Moment hierarchy for the spin-1/2 Heisenberg model on the J₁–J₂–J₃ honeycomb lattice, J = (1, 0.6, 0.6)

Spins 1/2 sit on the infinite J₁–J₂–J₃ honeycomb lattice. Its 2D cell has two sites (A1, A2), and A2(−1,0) is A2 shifted by (−1,0) cells. Each cell's twelve bonds form three symmetry classes:
class 1, J₁ = 1: A1–A2, A1–A2(−1,0), A1–A2(0,−1) (first neighbours, making a connected net)
class 2, J₂ = 0.6: A1–A1(1,0), A1–A1(0,1), A1–A1(1,−1), A2–A2(1,0), A2–A2(0,1), A2–A2(1,−1) (second neighbours, making separate nets)
class 3, J₃ = 0.6: A1–A2(1,−1), A1–A2(−1,1), A1–A2(−1,−1) (third neighbours, making separate nets)
H = Σ J Sᵢ·Sⱼ counts each bond once, with ħ = 1. Bound the ground-state energy per site, e.

Bounds and proved ranges are rounded outwards (lower ends down, upper ends up), and a tiny safety margin can shift even round values. Gaps and percentages come from the printed numbers.

Let c₁, c₂, c₃ be the means of ⟨S·S⟩ over each class. Then e = 1.5 c₁ + 1.8 c₂ + 0.9 c₃. Squares give a first bound. Their four-spin terms cancel by S×S = iS, and an unbonded pair is given its extreme S·S.
Let S be A1's spin, and L₁ the sum over A2, A2(−1,0), A2(0,−1), L₂ the sum over A1(1,0), A1(−1,0), A1(0,1), A1(0,−1), A1(1,−1), A1(−1,1) and L₃ the sum over A2(1,−1), A2(−1,1), A2(−1,−1). For U = −2.26 S − 0.5 L₁ − 0.2 L₂ − 0.25 L₃ + iS×(L₁ + 0.41 L₂ + 0.51 L₃) and V = 1.13 + S·(L₁ + 0.41 L₂ + 0.51 L₃),
  0 ≤ U†·U + V² = 5.1076 + 7.04 S·L₁ + 3.3517 S·L₂ + 4.0727 S·L₃ + L₁² + 0.815 L₁·L₂ + 1.015 L₁·L₃ + 0.166075 L₂² + 0.41365 L₂·L₃ + 0.257575 L₃².
On average S·L₁ = 3c₁, S·L₂ = 6c₂, S·L₃ = 3c₃, L₁² = 2.25 + 6c₂, L₁·L₂ ≤ 1.5 + 6c₁ + 6c₃, L₁·L₃ ≤ 0.75 + 6c₂, L₂² ≤ 9 + 12c₂, L₂·L₃ ≤ 3 + 6c₁ and L₃² ≤ 3.75, so 28.4919 c₁ + 34.1931 c₂ + 17.1081 c₃ ≥ −2086861/160000.
Multiplying by 0.05264 gives e ≥ −0.68658 + R, with the remainder R = 0.00019 c₁ + 0.00008 c₂ − 0.00058 c₃ (rounded away from zero). Since c₁ ≥ −3/4, c₂ ≥ −3/4 and c₃ ≤ 1/4, R ≥ −0.00035. So e ≥ −0.6870.

Any state bounds e from above. These repeat a unit along the given cell vectors, perhaps with commuting or disjoint gates on top, so that interval arithmetic can evaluate them on the infinite lattice.
optimized unit | repeated by | e ≤
four unentangled spins | (1,0) (1,−2) | −0.25 + 10⁻⁶
four spins with 24 commuting gates exp(−iθSᶻSᶻ), one a bond, in local axes | (1,0) (1,−2) | −0.3804
one 16-site cluster | (3,−2) (1,2) | −0.4131
one 16-site cluster joined by four 4-site gates | (3,−2) (1,2) | −0.4138

The matrix ⟨P†Q⟩ over any list of operators is positive semidefinite in every state. A ground state averaged over symmetries keeps its energy, so entries can be equated under translations and 12 point operations, and many vanish or coincide by spin symmetries and time reversal. Optimizing over the remaining entries, or moments, is a semidefinite program, whose dual certificate is verified in interval arithmetic. The list is centred on A1, with 1 included, and reach is the sum of an operator's sites' distances from the centre, in bonds. For example, with A1, A2, A1(1,0) as sites 0 to 2, the matrix's real part, summed over components, includes
P \ Q | S₀ | S₁ | S₂ | iS₀×S₁ | iS₀×S₂
S₀ | 3/4 | c₁ | c₂ | −c₁ | −c₂
S₁ | c₁ | 3/4 | c₁ | c₁ | 0
S₂ | c₂ | c₁ | 3/4 | 0 | c₂
iS₀×S₁ | −c₁ | c₁ | 0 | 3/8 − (1/2)c₁ | (1/2)c₁
iS₀×S₂ | −c₂ | 0 | c₂ | (1/2)c₁ | 3/8 − (1/2)c₂

rung | operators added (how many) | moments | e ≥ | relative gap to −0.4138 | uncertified c₁, c₂, c₃ | seconds
1 | Sᵢ to reach 1 (13) | 7 | −0.7501 | 81% | 0.25, −0.25, −0.75 | <0.1
2 | Sᵢ to reach 3 (73) | 39 | −0.7501 | 81% | 0.25, −0.25, −0.75 | <0.1
3 | Sᵢ·Sⱼ on bonds to reach 2 (45) | 99 | −0.5647 | 36% | 0.02, −0.15, −0.35 | 0.1
4 | Sᵢ×Sⱼ on bonds to reach 3 (111) | 439 | −0.4721 | 14% | −0.19, −0.04, −0.13 | 0.6
5 | rank-2 SᵢSⱼ on bonds to reach 2 (45) | 439 | −0.4721 | 14% | −0.19, −0.04, −0.13 | 0.7
6 | products of spins two steps apart to reach 2 (171) | 1200 | −0.4674 | 13% | −0.22, −0.01, −0.13 | 2
7 | three-spin products to reach 2 (264) | 1805 | −0.4641 | 12% | −0.18, −0.04, −0.14 | 10
Rank 2 is the symmetric traceless part of the tensor product, and pairs two steps apart get all three products. Three-spin products live on connected triples, as Sᵢ(Sⱼ·Sₖ) and Sᵢ·(Sⱼ×Sₖ). The levels of a three-arm star require 3c₃ ≥ −1.25, but rungs 1 and 2 have −2.25 and −2.25. Rung 3 has −1.05.

Starting from rung 6's −0.4674, each group of operators is either dropped or extended by one shell, and the extensions' gains were used to choose rung 7:
operators | e ≥ if dropped | next reach (how many) | moments | e ≥ if extended
Sᵢ | −0.4762 | 4 (121) | 1225 | −0.4664
Sᵢ·Sⱼ on bonds | −0.4675 | 3 (111) | 1461 | −0.4674
Sᵢ×Sⱼ on bonds | −0.4754 | 4 (165) | 1708 | −0.4672
rank-2 SᵢSⱼ on bonds | −0.4674 | 3 (111) | 1461 | −0.4674
products of spins two steps apart | −0.4721 | 3 (495) | 2458 | −0.4673
three-spin products | absent | 2 (264) | 1805 | −0.4641
Dropping Sᵢ costs most, 0.0088 or 16% of that rung's gap. Of the extensions that were run, that of three-spin products gains most, 0.0033 or 6.2% of that rung's gap. Adding Sᵢ·Sⱼ on bonds gained 0.1854 at first, but only 0.0001 of that is lost by dropping them now.

Rung 7 raises the −0.6870 worked out above to −0.4641, with a separate certificate that isn't printed. So −0.4641 ≤ e ≤ −0.4138, which is 0.1638 to 0.2141 below the unentangled state's −0.25. Diagonalizing 20 sites with periods (4,−2) (1,2) gives an uncertified −0.4463. Minimizing and maximizing a mean under rung 6 and e ≤ −0.4138 bounds it too.
symmetry-averaged mean | rung 7, uncertified | best trial state | proved range
c₁ | −0.180 | −0.292 | −0.380 to 0.082
c₂ | −0.036 | 0.048 | −0.197 to 0.180
c₃ | −0.144 | −0.069 | −0.372 to 0.111
S·S on A1–A2(1,0) (2 steps) | 0.054 | not run | −0.132 to 0.141
S·S on A1–A1(1,1) (2 steps) | 0.037 | not run | −0.123 to 0.207
S·S on A1–A2(1,1) (3 steps) | −0.069 | not run | ≥ −0.390
S·S on A1–A2(2,0) (3 steps) | −0.023 | not run | not run
S·S on A1–A2(2,1) (4 steps) | 0.018 | not run | not run

At other values of J₃, rung 6 and a state with commuting gates, its repeating unit and angles chosen afresh for each row, give these bounds, beside the rung's uncertified means:
J₃ | e ≥ | e ≤ | relative gap | c₁ | c₂ | c₃ | S·S on A1–A2(1,0)
0 | −0.5144 | −0.4139 | 24% | −0.22 | −0.10 | 0.12 | 0.05
0.2 | −0.4821 | −0.3966 | 22% | −0.24 | −0.09 | 0.09 | 0.06
0.4 | −0.4605 | −0.3767 | 22% | −0.26 | −0.06 | 0.04 | 0.06
0.8 | −0.5402 | −0.4584 | 18% | −0.04 | −0.06 | −0.31 | 0.06
1 | −0.6410 | −0.5554 | 15% | −0.002 | −0.06 | −0.35 | 0.05
1.4 | −0.8597 | −0.7569 | 14% | 0.01 | −0.05 | −0.37 | 0.05